Ground state of a quantum graph with one independent loop and three Dirichlet ends

The wires are BC, CD, FG, CO, GO of length 1; BE, DF, EH, GI, FO of length 2; AB, DE of length 4. On each, the Hamiltonian is −d²/dx². At an end marked O, ψ = 0. At the vertices A to I, ψ is continuous and its outgoing slopes add up to zero. Bound the lowest level λ₁.

Bounds are rounded outwards (lower ones down, upper ones up), and the tabulated energies are rounded up. Gaps come from the printed bounds.

The total length is 23, and cutting AB, EH or GI would isolate a part from O, so rearrangement onto an interval with one free end gives λ₁ ≥ π²/2116 ≥ 0.00466.

The torsion function w solves −w″ = 1. Its vertex values, named after the vertices, obey Σ(own − neighbour's)/ℓ = Σℓ/2, summed over a vertex's wires, of lengths ℓ:

A − B = 8
−A + 7B − 4C − 2E = 14
−2B + 6C − 2D = 3
−4C + 7D − E − 2F = 14
−2B − D + 5E − 2H = 16
−D + 4F − 2G = 5
−2F + 5G − I = 4
−E + H = 2
−G + I = 2

So (A, B, C, D, E, F, G, H, I) = (2178, 1554, 935, 1134, 1934, 586, 410, 2090, 566)/78.

wire | ℓ | w, with x from the first end | maximum | ∫w | ∫w²
AB | 4 | 363/13 − x²/2 | 363/13 at A | 3940/39 | 2574.3
BC | 1 | 259/13 − 290x/39 − x²/2 | 259/13 at B | 417/26 | 262.5
BE | 2 | 259/13 + 134x/39 − x²/2 | 967/39 at E | 590/13 | 1033.9
CD | 1 | 935/78 + 119x/39 − x²/2 | 189/13 at D | 347/26 | 178.7
DE | 4 | 189/13 + 178x/39 − x²/2 | 967/39 at E | 84 | 1800.5
DF | 2 | 189/13 − 98x/39 − x²/2 | 189/13 at D | 886/39 | 266.3
EH | 2 | 967/39 + 2x − x²/2 | 1045/39 at H | 2038/39 | 1366.1
FG | 1 | 293/39 − 137x/78 − x²/2 | 293/39 at F | 6.5 | 42.3
GI | 2 | 205/39 + 2x − x²/2 | 283/39 at I | 514/39 | 87.6
CO | 1 | 935/78 − 448x/39 − x²/2 | 11.99 at C | 79/13 | 48.9
FO | 2 | 293/39 − 215x/78 − x²/2 | 293/39 at F | 319/39 | 42.9
GO | 1 | 205/39 − 371x/78 − x²/2 | 205/39 at G | 2.7 | 9.7

For a positive function, the least value of −w″/w is a lower bound (Barta), so λ₁ ≥ 1/max w ≥ 0.03581. As a trial state, w gives λ₁ ≤ ∫w/∫w² ≈ 371.4/7714, at most 0.04815.

A bound on λ₂ comes from the trace of the Green function. Between vertices it is the inverse R of the conductance matrix, and 156R has the lower triangle

A: 876
B: 252 252
C: 120 120 124
D: 108 108 96 180
E: 204 204 112 132 388
F: 36 36 32 60 44 124
G: 18 18 16 30 22 62 109
H: 204 204 112 132 388 44 22 700
I: 18 18 16 30 22 62 109 22 421

Setting ψ = 0 at all vertices lowers no level, and reduces Σ1/λₙ by T = Σℓ(Rᵤᵤ + Rᵤᵥ + Rᵥᵥ)/3 = (5520 + 496 + 1688 + 400 + 2800 + 728 + 2952 + 295 + 1278 + 124 + 248 + 109)/468 = 2773/78. It leaves the lowest levels π²/16 and π²/16. So 1/λ₁ ≤ T + 16/π², or λ₁ ≥ 0.02690, and 1/λ₂ ≤ T + 32/π² − 1/0.04815, or λ₂ ≥ 0.0554.

With more digits, the energy of w is 371.3846/7713.501 ≈ 0.0481473, and its variance is 23/7713.501 − 0.0481473² ≈ 0.0006636. Temple's bound is 0.0481473 − 0.0006636/(0.0554 − 0.0481473), which leaves nothing. Each further step solves −v″ = w and replaces w by v. The table gives its energy and variance, and Temple's bound both with λ₂ ≥ 0.0554 and with λ₂ ≥ 0.141, which an exact count of levels proves.

step | upper | variance | lower, with 0.0554 | with 0.141 | smaller gap/upper | time so far
1 | 0.04815 | 0.0006636 | no bound | 0.04100 | 15% | <1 ms
2 | 0.04606 | 1.46×10⁻⁵ | 0.04449 | 0.04590 | 0.35% | 3 ms
3 | 0.04598411 | 6.091×10⁻⁷ | 0.0459194 | 0.0459776 | 0.014% | 4 ms
4 | 0.04598018 | 3.723×10⁻⁸ | 0.04597622 | 0.04597978 | 0.00087% | 6 ms